A Delsarte–Yudin test of the axes through an eigenspace embedding of the point graph of a generalized quadrangle of order (9, 3) as a ground state of 1/r² on ℝP⁸⁹

N = 280 undirected axes in ℝ⁹⁰ act as classical particles. Two at an angle θ have the distance r = sin θ. The energy E sums 1/r² over all 39060 pairs, and E₀ is its minimum. The candidate is the axes through the vertices of the point graph of a generalized quadrangle of order (9, 3), which is distance-regular with intersection array {36, 27; 1, 4}, projected on the eigenspace 8 of its adjacency matrix and normalized.

Bounds are rounded outwards (lower ones down, upper ones up). Unlike other decimals, differences from a bound (also as percentages) use its printed value.

A vertex has 36, 243 others at graph distances 1, 2. The eigenvalue equation for the inner products t_i at distance i reads 36t₁ = 8, 1 + 8t₁ + 27t₂ = 8t₁, so they are 2/9, −1/27. Their squares sum to 28/9 over all vertices, which confirms the dimension 280/(28/9) = 90. For axes these inner products are squared.

With t = cos²θ, a pair has f(t) = 1/(1 − t). The zonal polynomials of ℝP⁸⁹ are P₁ = (90t − 1)/89, P₂ = (8648t² − 552t + 3)/8099, P₃ = (294784t³ − 45120t² + 1410t − 5)/251069, … Decimals are calculated from unrounded values, and then rounded.
t | partners n | f | P₁ | P₂ | P₃
1/729 | 243 | 729/728 | −71/7209 | 0.00027893 | −1.2546×10⁻⁵
4/81 | 36 | 81/77 | 31/801 | −2971/7591077 | −3.9441×10⁻⁵
So E/N = ½ Σ n f = 2251881/16016. The candidate's structure factors S_k = 1 + Σ n P_k are S₁ = 0, S₂ = 1.0537, S₃ = 0.99553, so it's a 1-design. Any configuration's S_k are sums of squares, and for h = Σ c_k P_k,
2E/N = 280c₀ − h(1) + Σ n (f − h) + Σ_(k≥1) c_k S_k.
A bound needs h ≤ f and c₁, c₂, … ≥ 0.

Interpolating f at its own 1/729, 1/729, 4/81, 4/81 gives Newton coefficients 729/728, 531441/529984, 1.05484, 1.1096369, and h = 1.0114938 + 1.0572995 P₁ + 1.0927668 P₂ + 0.94508326 P₃. It proves E₀/N ≥ 139.555, and misses the candidate by (c₂S₂ + c₃S₃)/2 ≈ 1.05.

With S₁ = 0 the 279 partners have the mean t = 19/2511, so Jensen's inequality suggests a tangent nearby. At t = 1/100, f = 100/99 and f′ = 10000/9801, so the tangent is h = 89200/88209 + (89000/88209) P₁. The slack f − h = (10000/9801)(t − 1/100)²/(1 − t) is nonnegative on [0, 1). Hence E₀/N ≥ (280c₀ − h(1))/2 = (280 × 89200/88209 − 200/99)/2, and
140.5627 ≤ E₀/N ≤ 140.6020.

These bounds differ by 0.0393, which is 7.8% of the 0.501 saved over random positions. Of the slack, 23.6% comes from t = 1/729 and 76.4% from t = 4/81.